Raising a lower bound for paired electrons, a few operators at a time: 10 electrons in 8 orbitals of thiirene with its C2–H5 bond stretched to 1.25 Å

Thiirene (C₂H₂S, SMILES C1=CS1, with its heavy atoms numbered from the left), with its C2–H5 bond stretched from 1.06 to 1.25 Å. Bond lengths in Å: C1–C2 1.28; C2–S 1.84. We keep 10 electrons in 8 localized RHF/cc-pVDZ orbitals, and freeze the other 20. Filled in the mean field: 1 = s(S), 2 = σ(C2–S), 3 = σ(C2–H5), 4 = π(C1–C2), 5 = p(S). Empty: 6 = σ*(C2–H5), 7 = π*(C1–C2), 8 = σ*(C2–S).

We keep only the states in which every orbital is empty or holds a pair (seniority zero), so that each orbital is a pseudospin. Let b_p remove the pair from orbital p, and n_p = b_p†b_p. Operators on different orbitals commute, b_p b_p = 0 and b_p b_p† = 1 − n_p. Then H = Σ ε_p n_p + Σ_(p<q) [V_pq n_p n_q + K_pq (b_p†b_q + b_q†b_p)], where ε is the energy of a pair, V the repulsion of two pairs and K the exchange integral. It is defined by these rounded values, in millihartree, and any others are zero.
ε1 = −6827, ε2 = −7413, ε3 = −6414, ε4 = −6112, ε5 = −6161, ε6 = −4866, ε7 = −5538, ε8 = −6319
V12 = 1408, V13 = 774, V14 = 930, V15 = 1687, V16 = 755, V17 = 917, V18 = 1387, V23 = 1370, V24 = 1423, V25 = 1452, V26 = 1321, V27 = 1452, V28 = 1703, V34 = 1393, V35 = 826, V36 = 2128, V37 = 1499, V38 = 1458, V45 = 1016, V46 = 1350, V47 = 1631, V48 = 1464, V56 = 802, V57 = 998, V58 = 1402, V67 = 1452, V68 = 1417, V78 = 1511
K12 = 35, K14 = 1, K15 = 98, K16 = 2, K18 = 48, K23 = 17, K24 = 14, K25 = 19, K26 = 13, K27 = 13, K28 = 122, K34 = 18, K36 = 154, K37 = 32, K38 = 26, K45 = 3, K46 = 11, K47 = 138, K48 = 11, K57 = 1, K58 = 16, K67 = 20, K68 = 20, K78 = 15

E₀ is the lowest energy of this H for 5 pairs. Leaving out states can only raise the energy, so a lower bound for this H is not one for the whole active space. ⟨H⟩ is linear in the moments, the expectation values of normal-ordered products. As H is real, we can take the state to be real, so that a product and its adjoint have the same moment. Minimizing ⟨H⟩ over all values of the moments that meet a chosen set of necessary conditions is a semidefinite program, and gives a lower bound (the moment or sum-of-squares hierarchy, or bootstrap).

The conditions that we impose are:
- Products of occupations have the moments of some probability distribution over determinants with 5 pairs. Any other moment has the box bounds ±0.5.
- The square O†O has ⟨O†O⟩ ≥ 0 for every real combination O of the operators in a chosen basis, so that their moment matrix ⟨A†B⟩ is positive semidefinite. The basis can hold products of b, b† and n on up to two orbitals. The matrix has a block for each change in the number of pairs: b (with nb), b† (with nb†), b†b (with 1, n and nn), bb and b†b†. A moment enters the program when it first appears in H or in a condition, so a larger basis can bring new unknowns. So we test a candidate on the known part of its matrix, leaving out the operators whose products with it are new moments.

This H is small enough to diagonalize, so we do that first. To make a trial state, we take the main kets of the exact lowest state, and optimize and round their amplitudes. This trial state, which we don't normalize, gives an upper bound. Its kets list the orbitals that hold a pair.
ψ = 200|1 2 3 4 5⟩ − 39|1 2 3 5 7⟩ − 21|1 2 4 5 6⟩ − 21|1 3 4 5 8⟩ − 5|2 3 4 5 8⟩ + 4|1 2 5 6 7⟩ + 4|1 3 5 7 8⟩ − 3|1 2 4 5 7⟩ − 3|1 2 3 4 8⟩ − 3|1 2 4 5 8⟩ + 2|1 4 5 6 8⟩ − |1 3 4 5 7⟩
Its energy is U ≈ −20706.228, and its correlation energy, counted from its first ket, is 58. The orbitals hold 2.00, 1.98, 1.98, 1.93, 2.00, 0.02, 0.07 and 0.02 electrons. By the gap we mean U minus the lower bound, and by a gain or loss a rise or fall of the lower bound. We also use E₀ to judge our progress and decide when to stop.

We start with an empty basis. The bound is then −21495.

At each step we look for single operators or small groups that would rule out the current minimizer, and shortlist them, mainly by cheap estimates that use ψ. We try each candidate by solving again, and keep the one that raises the bound most per operator. Those that we show or work through are picked afterwards: the winner, and a sample that favours large gains and violations. Choices are made before rounding, and ties or very near ties are broken arbitrarily. Gains, losses and computed bounds follow from the rounded gaps, so a very small gain or loss shows as zero. Moments, matrix entries, weights and other diagnostics are each rounded from unrounded values, so they can disagree in the last digits, or show as zero when small. Numbers are computed in floating point unless they are called proved. Proved bounds are rounded outwards, and the windows between them come from the printed numbers, as do percentages. By the minimizer we mean the optimal moments, taken near their analytic centre if they aren't unique.

The dual solution is a certificate: it writes ⟨H⟩ as the bound plus nonnegative terms, such as weighted squares. A term's slack is its value in ψ, so the slacks add up to the gap and show where the bound, or ψ, falls short. In a tight certificate, an operator's square can therefore have a large weight only if the operator nearly annihilates ψ. A certificate's split into squares isn't unique, so squares that we quote in different places can come from different splits. In tables, O combines the new operators, and perhaps some already in the basis, so that its square has a negative average at the minimizer.

Step 1. The gap is 789. We try 12 candidates, and show 8.
Terms with most slack, taking at most one from each block: 308(0.5 + ⟨b3†b6⟩) has 122; 196(0.5 + ⟨b1†b5⟩) has 98.
The off-diagonal moments that lower the minimizer's energy most, relative to ψ, are ⟨b3†b6⟩ = −0.5 (−0.10 in ψ; coefficient 308 in ⟨H⟩, counting every term with this moment), ⟨b1†b5⟩ = −0.5 (0.00 in ψ; coefficient 196 in ⟨H⟩) and ⟨b2†b8⟩ = −0.5 (−0.10 in ψ; coefficient 244 in ⟨H⟩).
add | O | ⟨O†O⟩ | in ψ | gain
n3, b3†b6 | b3†b6 + 0.4 n3 | −0.24 | 0.086 | 138
b3, b6 | b6 + 0.4 b3 | −0.24 | 0.086 | 138
b6, b7, b8 | b6 + b7 + b8 | −3.0 | 0.07 | 55
b1†, b2†, b4† | b1† + b2† + b4† | −3.0 | 0.05 | 50
b1†, b5† | b1† + b5† | −1.0 | <0.01 | 98
b2†, b3†, b4† | b2† + b3† + b4† | −3.0 | 0.07 | 49
b5†, n5b1† | b5† + n5b1† | −1.0 | <0.01 | 98
n1b5†, n5b1† | n1b5† + n5b1† | −1.0 | <0.01 | 98
We keep n3 and b3†b6. To see why b3†b6 and n3 go together, note that b3†b6|1 2 4 5 6⟩ = n3|1 2 3 4 5⟩. These kets have amplitudes −21 and 200 in ψ, so they cancel in b3†b6 + 0.1 n3. Its square averages to 0.00004 in ψ, against 0.011 for b3†b6 alone. The new certificate has n3 in the square of b3†b6 + 0.11 n3, with weight 1430, and its cross terms with n3 supply all of the coefficient 308 of ⟨b3†b6⟩ in ⟨H⟩.

Step 2. The gap is 651. We try 15 candidates, and show 8.
The minimizer has ⟨b3†b4⟩ = −0.5 (0.00 in ψ; coefficient 36 in ⟨H⟩), ⟨n3⟩ = 0.99, ⟨n4⟩ = 1 and ⟨n3n4⟩ = 0.99. For O = b3†b4 + 0.4 n3,
⟨O†O⟩ = [⟨n4⟩ − ⟨n3n4⟩] + 0.16⟨n3⟩ + 0.8⟨b3†b4⟩ = 0.01 + 0.16 − 0.40 = −0.23, against 0.17 in ψ.
Adding b3†b4 would bring in the new moment ⟨n3b4†b6⟩, and constrain ⟨b3†b4⟩ and ⟨b4†b6⟩, whose box-bound terms have slack 18 + 11 = 29. It gains 14.
Other candidates:
add | O | ⟨O†O⟩ | in ψ | gain
1, b3†b4, b4†b7 | b3†b4 + b4†b7 + 0.7 | −0.90 | 0.28 | 127
b3†b8 | b3†b8 + 0.4 n3 | −0.24 | 0.15 | 25
n4, b4†b7 | b4†b7 + 0.4 n4 | −0.24 | 0.041 | 111
b4, b7 | b7 + 0.4 b4 | −0.24 | 0.041 | 111
b1†, b4†, b5† | b1† + b4† + b5† | −3.0 | 0.04 | 102
b1†, n1b5† | b1† + n1b5† | −1.0 | <0.01 | 98
n1b5†, n5b1† | n1b5† + n5b1† | −1.0 | <0.01 | 98
We keep n4 and b4†b7. Note that b4†b7|1 2 3 5 7⟩ = n4|1 2 3 4 5⟩. These kets have amplitudes −39 and 200 in ψ, so they cancel in b4†b7 + 0.2 n4. Its square averages to 0.00008 in ψ, against 0.037 for b4†b7 alone. The new certificate has n4 in the square of b4†b7 + 0.2 n4, with weight 705, and its cross terms with n4 supply all of the coefficient 276 of ⟨b4†b7⟩ in ⟨H⟩.

Step 3. The gap is 540. We try 18 candidates, and show 6.
Off the diagonal, the energy is lowered most by ⟨b1†b5⟩ = −0.5 (0.00 in ψ; coefficient 196 in ⟨H⟩), ⟨b2†b8⟩ = −0.5 (−0.10 in ψ; coefficient 244 in ⟨H⟩), ⟨b1†b8⟩ = −0.5 (−0.02 in ψ; coefficient 96 in ⟨H⟩) and ⟨b1†b2⟩ = −0.5 (0.00 in ψ; coefficient 70 in ⟨H⟩).
The minimizer has ⟨b3†b4⟩ = −0.5 (0.00 in ψ; coefficient 36 in ⟨H⟩), ⟨n3⟩ = 0.99, ⟨n4⟩ = 0.96 and ⟨n3n4⟩ = 0.96. For O = b3†b4 + 0.4 n3,
⟨O†O⟩ = [⟨n4⟩ − ⟨n3n4⟩] + 0.16⟨n3⟩ + 0.8⟨b3†b4⟩ = 0.00 + 0.16 − 0.40 = −0.24, against 0.17 in ψ.
Adding b3†b4 would bring in the new moment ⟨n3b4†b6⟩, and constrain ⟨b3†b4⟩ and ⟨b4†b6⟩, whose box-bound terms have slack 18 + 11 = 29. It gains 17.
Other candidates:
add | O | ⟨O†O⟩ | in ψ | gain
b3†b7 | b3†b7 + 0.4 n3 | −0.23 | 0.15 | 25
b4†b1 | b4†b1 + 0.4 n4 | −0.21 | 0.19 | 0
b4†b3 | b4†b3 + 0.8 n4 − 0.6 n3 | −0.73 | 0.10 | 17
b2, b8 | b8 + 0.4 b2 | −0.24 | 0.087 | 104
b1†, b2†, b8† | b1† + b2† + 0.6 b8† | −1.8 | 0.22 | 191
We keep b1†, b2† and b8†. Note that b2†|1 3 4 5 8⟩ = b8†|1 2 3 4 5⟩. These kets have amplitudes −21 and 200 in ψ, so they cancel in b2† + 0.1 b8†. Its square averages to 0.00005 in ψ, against 0.011 for b2† alone. The new certificate has b8† in the square of b2† + 0.39 b1† + 0.11 b8†, with weight 1071, and its cross terms with b8† supply all of the coefficient 244 of ⟨b2†b8⟩ in ⟨H⟩.

Step 4. The gap is 349. We try 31 candidates, and show 10.
Slack in each block or other part of the certificate, leaving out any that rounds to zero: box bounds 348, determinants 1.
(a) The minimizer has ⟨b7†b8⟩ = −0.5 (0.00 in ψ; coefficient 30 in ⟨H⟩), ⟨b3†b7⟩ = −0.5 (−0.01 in ψ; coefficient 64 in ⟨H⟩), ⟨b3†b8⟩ = −0.5 (−0.01 in ψ; coefficient 52 in ⟨H⟩), ⟨n3⟩ = 0.99, ⟨n7⟩ = 0.04 and ⟨n8⟩ = 0.01. For O = b7 + b8 + 0.6 b3,
⟨O†O⟩ = ⟨n7⟩ + ⟨n8⟩ + 0.36⟨n3⟩ + 2⟨b7†b8⟩ + 1.2⟨b3†b7⟩ + 1.2⟨b3†b8⟩ = 0.04 + 0.01 + 0.36 − 1.00 − 0.60 − 0.60 = −1.79, against 0.37 in ψ.
Adding b3, b7 and b8 would constrain ⟨b3†b7⟩, ⟨b3†b8⟩ and ⟨b7†b8⟩, whose box-bound terms have slack 31 + 25 + 15 = 71. They gain 54.
(b) The minimizer has ⟨b1†b5⟩ = −0.5 (0.00 in ψ; coefficient 196 in ⟨H⟩), ⟨n1⟩ = 1.00, ⟨n5⟩ = 1 and ⟨n1n5⟩ = 1.00. For O = b5†b1 + 0.4 n5,
⟨O†O⟩ = [⟨n1⟩ − ⟨n1n5⟩] + 0.16⟨n5⟩ + 0.8⟨b1†b5⟩ = 0.00 + 0.16 − 0.40 = −0.24, against 0.16 in ψ.
Adding b5†b1 and n5 would bring in 6 new moments, and constrain ⟨b1†b5⟩, whose box-bound term has slack 98. They gain 87, though neither helps alone.
(c) For O = b1† + b5†,
⟨O†O⟩ = [1 − ⟨n1⟩] + [1 − ⟨n5⟩] + 2⟨b1†b5⟩ = 0.00 + 0.00 − 1.00 = −1.00, against less than 0.01 in ψ.
Adding b5† would constrain ⟨b1†b5⟩, ⟨b2†b5⟩ and ⟨b5†b8⟩, whose box-bound terms have slack 98 + 19 + 16 = 133. It gains 132.
Gains from other candidates: b4†b3 → 17; b4†b8 → 9; b4† → 22; b7† → 14; n2b3† → 16; n2b7† → 11; n8b3† → 20.
We keep b5†. Note that b5†|1 2 3 4 8⟩ = b8†|1 2 3 4 5⟩. These kets have amplitudes −3 and 200 in ψ, so they cancel in b5† + 0.015 b8†. Its square averages to 0.000011 in ψ, against 0.00021 for b5† alone. The new certificate has b5† in the square of b5† + 0.11 b1† + 0.018 b8† + …, with weight 874, and its cross terms with b5† supply all of the coefficient 196 of ⟨b1†b5⟩ in ⟨H⟩.

Step 5. The gap is 216.5. We try 31 candidates, and show 9.
Slack by part: box bounds 216, determinants 1.
Terms with most slack: 64(0.5 + ⟨b3†b7⟩) has 31; 52(0.5 + ⟨b3†b8⟩) has 25; 40(0.5 + ⟨b6†b7⟩) has 20.
Off the diagonal, the energy is lowered most by ⟨b3†b7⟩ = −0.5 (−0.01 in ψ; coefficient 64 in ⟨H⟩), ⟨b3†b8⟩ = −0.5 (−0.01 in ψ; coefficient 52 in ⟨H⟩) and ⟨b6†b7⟩ = −0.5 (0.00 in ψ; coefficient 40 in ⟨H⟩).
The minimizer has ⟨b1†b6⟩ = −0.5 (0.00 in ψ; coefficient 4 in ⟨H⟩), ⟨n1⟩ = 1.00 and ⟨n1n6⟩ = 0.01. For O = b1† + 0.4 n1b6†,
⟨O†O⟩ = [1 − ⟨n1⟩] + 0.16[⟨n1⟩ − ⟨n1n6⟩] + 0.8⟨b1†b6⟩ = 0.00 + 0.16 − 0.40 = −0.24, against 0.16 in ψ.
Adding n1b6† would bring in the new moments ⟨n1b2†b6⟩, ⟨n1b5†b6⟩ and ⟨n1b6†b8⟩, and constrain ⟨b1†b6⟩, whose box-bound term has slack 2. It gains 2.0.
Other candidates:
add | O | ⟨O†O⟩ | in ψ | gain
b3†b7 | b3†b7 + 0.4 n3 | −0.23 | 0.15 | 25.2
b3, b7, b8 | b7 + b8 + 0.6 b3 | −1.8 | 0.37 | 54.3
b3† | b2† + b3† | −1.0 | 0.03 | 37.4
b3†, b4†, b7† | b2† + b3† + 0.9 b4† + 0.5 b7† | −3.7 | 0.11 | 133.0
b3†, b6†, b7† | b2† + 0.9 b3† + 0.6 b7† + 0.5 b6† | −2.3 | 0.50 | 112.9
b6†, b7† | b2† + 0.5 b6† + 0.5 b7† | −0.75 | 0.49 | 32.4
n2b4† | b2† + n2b4† | −1.0 | 0.05 | 13.5
n8b4† | n8b4† + 0.4 b8† | −0.24 | 0.16 | 8.9
We keep b3†, b4† and b7†. Note that b4†|1 2 3 5 7⟩ = b7†|1 2 3 4 5⟩. These kets have amplitudes −39 and 200 in ψ, so they cancel in b4† + 0.2 b7†. Its square averages to 0.00007 in ψ, against 0.037 for b4† alone. The new certificate has b7† in the square of b4† + 0.23 b3† + 0.22 b7† + 0.09 b2† + …, with weight 617, and its cross terms with b7† supply all of the coefficient 64 of ⟨b3†b7⟩ in ⟨H⟩.

Step 6. The gap is 83.5. We try 28 candidates, and show 9.
Terms with most slack: 40(0.5 + ⟨b6†b7⟩) has 20; 40(0.5 + ⟨b6†b8⟩) has 20.
(a) The minimizer has ⟨b7†b8⟩ = −0.5 (0.00 in ψ; coefficient 30 in ⟨H⟩), ⟨n7⟩ = 0.03, ⟨n8⟩ = 0.01 and ⟨n7n8⟩ = 0. For O = n7b8† + n8b7†,
⟨O†O⟩ = [⟨n7⟩ − ⟨n7n8⟩] + [⟨n8⟩ − ⟨n7n8⟩] + 2⟨b7†b8⟩ = 0.03 + 0.01 − 1.00 = −0.96, against 0.05 in ψ.
Adding n7b8† and n8b7† would bring in 10 new moments, and constrain ⟨b7†b8⟩, whose box-bound term has slack 9. They gain 8.6, and separately they gain 5.5 and 7.0.
(b) The minimizer has ⟨b1†b6⟩ = −0.5 (0.00 in ψ; coefficient 4 in ⟨H⟩), ⟨b2†b6⟩ = −0.5 (0.00 in ψ; coefficient 26 in ⟨H⟩), ⟨n1⟩ = 1.00, ⟨n2⟩ = 0.99, ⟨n6⟩ = 0.02 and ⟨b1†b2⟩ = 0.00. For O = b1† + b2† + 0.7 b6†,
⟨O†O⟩ = [1 − ⟨n1⟩] + [1 − ⟨n2⟩] + 0.49[1 − ⟨n6⟩] + 2⟨b1†b2⟩ + 1.4⟨b1†b6⟩ + 1.4⟨b2†b6⟩ = 0.00 + 0.01 + 0.48 + 0.00 − 0.70 − 0.70 = −0.91, against 0.50 in ψ.
Adding b6† would bring in the new moment ⟨b5†b6⟩, and constrain ⟨b6†b7⟩, ⟨b6†b8⟩, ⟨b2†b6⟩, ⟨b4†b6⟩ and ⟨b1†b6⟩, whose box-bound terms have slack 20 + 20 + 13 + 11 + 2 = 66. It gains 41.3.
(c) For O = n7b8† + 0.4 b7†,
⟨O†O⟩ = [⟨n7⟩ − ⟨n7n8⟩] + 0.16[1 − ⟨n7⟩] + 0.8⟨b7†b8⟩ = 0.03 + 0.16 − 0.40 = −0.21, against 0.19 in ψ.
Adding n7b8† would bring in 5 new moments, and constrain ⟨b7†b8⟩, whose box-bound term has slack 9. It gains 5.5.
Gains from other candidates: b8†b6 and n8 → 19.5; b6, b7 and b8 → 47.8; b6 and b8 → 19.5; n2b6† → 11.5; n4b6† → 8.7; n7b6† → 12.4.
We keep b6†.

Step 7. The gap is 42.2. We try 28 candidates, and show 9.
Slack by part: box bounds 7.8, determinants 0.2, b† 34.2.
Terms with most slack: the square of b7† + 0.96 b6† + 0.94 b8† + 0.44 b4† + … with weight 14 has 34.
(a) The minimizer has ⟨b6†b7⟩ = −0.5 (0.00 in ψ; coefficient 40 in ⟨H⟩), ⟨n6⟩ = 0.01 and ⟨n6n7⟩ = 0.01. For O = n6b7† + 0.4 b6†,
⟨O†O⟩ = [⟨n6⟩ − ⟨n6n7⟩] + 0.16[1 − ⟨n6⟩] + 0.8⟨b6†b7⟩ = 0.00 + 0.16 − 0.40 = −0.24, against 0.17 in ψ.
Adding n6b7† would bring in 6 new moments. It gains 11.2.
(b) The minimizer has ⟨b6†b8⟩ = −0.5 (0.00 in ψ; coefficient 40 in ⟨H⟩), ⟨b7†b8⟩ = −0.48 (0.00 in ψ; coefficient 30 in ⟨H⟩), ⟨n7⟩ = 0.03 and ⟨n8⟩ = 0.01. For O = b6 + b7 + b8,
⟨O†O⟩ = ⟨n6⟩ + ⟨n7⟩ + ⟨n8⟩ + 2⟨b6†b7⟩ + 2⟨b6†b8⟩ + 2⟨b7†b8⟩ = 0.01 + 0.03 + 0.01 − 1.00 − 1.00 − 0.96 = −2.91, against 0.07 in ψ.
Adding b6, b7 and b8 gains 40.6.
(c) The minimizer has ⟨n7n8⟩ = 0. For O = n7b8† + 0.4 b7†,
⟨O†O⟩ = [⟨n7⟩ − ⟨n7n8⟩] + 0.16[1 − ⟨n7⟩] + 0.8⟨b7†b8⟩ = 0.030 + 0.155 − 0.384 = −0.199, against 0.19 in ψ.
Adding n7b8† would bring in 6 new moments. It gains 6.6.
Gains from other candidates: b8†b6 and n8 → 15.0; b6 and b8 → 15.0; n6b8† → 12.2; n6b8† and n8b6† → 15.0; n8b6† → 12.0; n8b7† → 8.4.
We keep b6, b7 and b8.

With 15 operators added, the bound is −20707.858 and the gap is 1.630. We stop here to keep the program small.

Gains from completing one block: b†b → 1.354; b → 1.353; b† → 0.851; bb → 0.039; b†b† → 0.037.
Putting every allowed operator into the basis would leave a gap of 0.276.

To see which of the first 6 choices still matter, we take each out of the final basis in turn:
operators | gain when added | loss if removed now
n3, b3†b6 | 138 | 0.000
n4, b4†b7 | 111 | 0.000
b1†, b2†, b8† | 191 | 420
b5† | 132 | 136.9
b3†, b4†, b7† | 133.0 | 146.1
b6† | 41.3 | 34.1

For a proof in whole numbers, we take the conditions that we chose, and leave out operators or split blocks wherever that loses little. We then search for whole numbers near their sum-of-squares certificate for 20⟨H⟩, by lattice reduction and simulated annealing, having found nothing good enough for 4⟨H⟩ or 10⟨H⟩. Each Gram matrix Z below is given by its lower triangle. It is positive semidefinite, since in Gaussian elimination every pivot is positive, and so Σ Z_AB ⟨A†B⟩ ≥ 0.

b6: 447
b8: 316 288
b7: 292 225 202
Pivots: 447, 65, 5.9

b1†: 33026
b3†: 0 28041
b2†: 700 340 22993
b4†: 20 360 280 13912
b5†: 1960 0 380 60 12702
b7†: 0 640 260 2760 20 561
b6†: 40 3080 260 220 0 108 343
b8†: 960 520 2440 220 320 75 84 298
Pivots: 33026, 28041, 22974, 13904, 12580, 0.21, 0.15, 0.21

Subtract the averages of all these from 20⟨H⟩. For example, these coefficients of 20⟨H⟩ split as follows:
⟨b1†b2⟩: 1400 = 1400 (b†)
⟨b1†b8⟩: 1920 = 1920 (b†)
⟨b2†b7⟩: 520 = 520 (b†)
⟨b2†b8⟩: 4880 = 4880 (b†)
⟨b3†b6⟩: 6160 = 6160 (b†)
⟨b3†b7⟩: 1280 = 1280 (b†)
⟨b3†b8⟩: 1040 = 1040 (b†)
⟨b4†b7⟩: 5520 = 5520 (b†)
⟨b5†b8⟩: 640 = 640 (b†)
The part of the remainder that has only occupations is −111876 − 103514⟨n1⟩ − 125267⟨n2⟩ − 100239⟨n3⟩ − 108328⟨n4⟩ − 110518⟨n5⟩ − 97424⟨n6⟩ − 110401⟨n7⟩ − 126370⟨n8⟩ + 28160⟨n1n2⟩ + 15480⟨n1n3⟩ + 18600⟨n1n4⟩ + 33740⟨n1n5⟩ + 15100⟨n1n6⟩ + 18340⟨n1n7⟩ + 27740⟨n1n8⟩ + 27400⟨n2n3⟩ + 28460⟨n2n4⟩ + 29040⟨n2n5⟩ + 26420⟨n2n6⟩ + 29040⟨n2n7⟩ + 34060⟨n2n8⟩ + 27860⟨n3n4⟩ + 16520⟨n3n5⟩ + 42560⟨n3n6⟩ + 29980⟨n3n7⟩ + 29160⟨n3n8⟩ + 20320⟨n4n5⟩ + 27000⟨n4n6⟩ + 32620⟨n4n7⟩ + 29280⟨n4n8⟩ + 16040⟨n5n6⟩ + 19960⟨n5n7⟩ + 28040⟨n5n8⟩ + 29040⟨n6n7⟩ + 28340⟨n6n8⟩ + 30220⟨n7n8⟩.
Its lowest values on determinants are −414162 on n1n2n3n4n5, −414155 on n1n2n3n5n7, −414120 on n1n2n5n6n7, −414105 on n1n3n4n5n8, −414047 on n1n2n4n5n6 and −413830 on n1n4n5n6n8.
Every other moment cancels.
So E₀ ≥ −414162/20. The computed bound was −20707.858, so this shorter proof gives up 0.242.

With the trial state, we have proved −20708.100 ≤ E₀ ≤ −20706.228, a window of 1.872, or 3.2% of ψ's correlation energy. Our earlier diagonalization gave E₀ ≈ −20706.504, so the lower bound is off by 1.596 and the upper by 0.276.